Boundary terms in a cluster bound for the ionic Hubbard model on a chain with pentagons, hexagons and five sites per cell at n = 1

Spin-½ electrons move on an infinite one-dimensional lattice with sites A, B, C, D and E in each cell. Each cell's bonds, with the far end's cell offset in brackets, are of four types:
  α: A–C
  β: A–E, B–C
  γ: B–D, D–E
  δ: C–D(1), D–A(1)
Coordination numbers are 3 for A and C, 2 for B and E, and 4 for D.

  H = −Σ_bonds t T_ij + Σ_sites [U d_i + ε n_i],

with T_ij = Σ_σ (c†_iσ c_jσ + h.c.), n_i = n_i↑ + n_i↓ and d_i = n_i↑ n_i↓. Here t = 1 and U = 8; ε = 1 on A and C; ε = −1 on B, D and E. There is n = 1 electron per site, and e is the ground-state energy per site.

Take the cluster A0 B0 C0 D0 E0 A1, with sites numbered 1 to 6 in that order. Sites are named by position, so B1 is site B of cell 1. Which equalities between the means of equivalent operators raise its lower bound on e most, starting from equal weights?

Bounds are rounded outwards (lower ones down, upper ones up). Gaps and percentages come from the printed numbers.

Averaging a ground state over the lattice's symmetries keeps its energy and gives equivalent terms equal means. The equivalent sites are A ~ C and B ~ E. So if a cluster operator h has the same total coefficient, for each type of term, as one cell of H − μ Σ n_i, then 5e − 5μ = ⟨h⟩, which is at least the lowest level λ of h over all sectors of particle number and Sᶻ. Each bound has its own best μ, and a cluster's means refer to a mixture of the lowest states of h with the right density. The cluster has the bonds α 13, β 15 23, γ 24 45, δ 46. Equal weights give
  h = −(T_13 + T_15 + T_23 + T_24 + T_45) − 2 T_46 + (16/3)(d_1 + d_3 + d_6) + 8(d_2 + d_4 + d_5) + (2/3)(n_1 + n_3 + n_6) − (n_2 + n_4 + n_5) − μ[(2/3)(n_1 + n_3 + n_6) + (n_2 + n_4 + n_5)],
and e ≥ −0.91002 at μ ≈ 1.79. The largest sector has 400 states. Some of the means that should agree are (uncertified)
  d_1 0.050, d_3 0.050, d_6 0.073;
  n_1 0.969, n_3 0.969, n_6 0.949.

Upper bounds come from trial states. Uncorrelated sites, filled at random so as to minimize just the on-site terms, have energy −0.2. A Hartree–Fock state in a doubled cell (local spins up to 0.47, hardly any net spin) gives e ≤ −0.50830. Matrix-product states of bond dimension 16, 40 and 100 give e ≤ −0.58758, −0.60639 and −0.60978. A gap is the distance from a lower bound to −0.60978, relative to the energy −0.2 + 0.60978 = 0.40978 gained over the uncorrelated sites.

If operators F and G are equivalent in the lattice, a multiple of F − G may be added to h, and the best one forces ⟨F⟩ = ⟨G⟩. We write S_i for the spin at i, X_ij = Σ_σ (c†_iσ c_jσ + h.c.) n_i,−σ and S_ij = ½ c†_i σ c_j + h.c. (σ being the Pauli matrices). For the four types of operator whose means disagree most, among simple ones on up to three orbitals, imposing just the most violated relation gives
  n_3 d_6 − n_6 d_3, with mean 0.024: e ≥ −0.90753;
  d_6 − d_1, with mean 0.023: e ≥ −0.90818;
  n_3 − n_6, with mean 0.020: e ≥ −0.90964;
  X_63 − X_36, with mean 0.019: e ≥ −0.90988.
Each step below makes such trials and keeps the best, reoptimizing all coefficients. An arrow is a translation, and ~ another symmetry.
step | F | G | their sites | ⟨F⟩, ⟨G⟩ before | both after | lower bound | its rise as a share of the starting gap
1 | n_3 d_6 | n_6 d_3 | C0 A1 ~ A1 C0 | 0.070, 0.046 | 0.059 | −0.90753 | 0.8%
2 | n_3 | n_6 | C0 ~ A1 | 0.983, 0.935 | 0.952 | −0.90454 | 1.0%
3 | n_1 T_23 | n_3 T_15 | A0 B0 C0 ~ C0 A0 E0 | 0.971, 0.882 | 0.926 | −0.90394 | 0.2%
4 | S_3·S_12 | S_1·S_35 | C0 A0 B0 ~ A0 C0 E0 | −0.111, −0.131 | −0.121 | −0.90380 | 0.05%
5 | S_2·S_13 | S_5·S_13 | B0 A0 C0 ~ E0 A0 C0 | −0.010, −0.031 | −0.021 | −0.90370 | 0.03%

Steps 1, 3, 4 and 5 bring in operators that h did not contain. Rounded to three decimals, the final certificate, at μ = 2.229, adds to h
  2.012(n_3 d_6 − n_6 d_3) + 0.727(n_3 − n_6) + 0.079(n_1 T_23 − n_3 T_15) + 0.073(S_3·S_12 − S_1·S_35) + 0.049(S_2·S_13 − S_5·S_13).
With 0, 1, 2, … electrons the lowest levels are about 0.00, −5.35, −9.55, −12.53, −14.36, −15.664, −15.663, −12.66, −8.82, −3.95, 1.76, 8.04, 15.71. The proved minimum gives e ≥ [−15.66355 + 2.229 × 5]/5 = −0.90371. A separate certificate, not shown, has less rounded coefficients, and its own minimum over all particle numbers gives −0.90370.

Optimizing the weights of H's terms imposes 8 relations and gives −0.90250. Whole families, with P_ij = c†_i↑ c†_i↓ c_j↓ c_j↑ + h.c., Y_ij = Σ_σ (c†_iσ c_jσ + h.c.)(n_i,−σ − n_j,−σ)² and R_kij = c†_k↑ c†_k↓ (c_i↓ c_j↑ + c_j↓ c_i↑) + h.c., add to that:
family | more relations | lower bound | share of that gap closed
+ X_ij | 11 | −0.90235 | 0.1%
+ the families on up to two orbitals together | 44 | −0.90231 | 0.1%
+ the families on up to three orbitals together | 132 | −0.90228 | 0.1%
The single family's largest mismatch at the optimized weights is X_63 −0.062 against X_36 −0.079.
The families n_i d_j, T_ij, n_i n_j, S_i·S_j, P_ij, Y_ij, d_i d_j, n_k T_ij, S_k·S_ij, R_kij, d_k T_ij, n_k n_i n_j, n_k S_i·S_j and d_k S_i·S_j, with 121 relations in all, gain next to nothing alone and have no row. The last row took 1 s from a warm start, and the five chosen relations reach 82% of its gain over their starting point.

The gap 0.29250 of the best bound splits among the terms of H by the difference of their uncertified means:
term | coefficient per site | mean in the bound | in the best trial state | part of the gap
d_i on A and C | 3.2 | 0.0595 | 0.0323 | −0.087
d_i on B and E | 3.2 | 0.0611 | 0.0553 | −0.019
d_i on D | 1.6 | 0.1068 | 0.0775 | −0.047
T_ij on α bonds | −0.2 | 0.7644 | 0.3187 | 0.089
T_ij on β bonds | −0.4 | 0.9754 | 0.7665 | 0.084
T_ij on γ bonds | −0.4 | 0.2877 | 0.4811 | −0.077
T_ij on δ bonds | −0.4 | 1.4166 | 0.5444 | 0.349
Three smaller terms, not listed, make up 0.001.

Result: −0.90228 ≤ e ≤ −0.60978, a gap of 71%. The lower bound comes from adding the families on up to three orbitals together, by a separate certificate that is not shown. The best mean-field energy found, −0.50830, is too high by 0.10148 to 0.39398.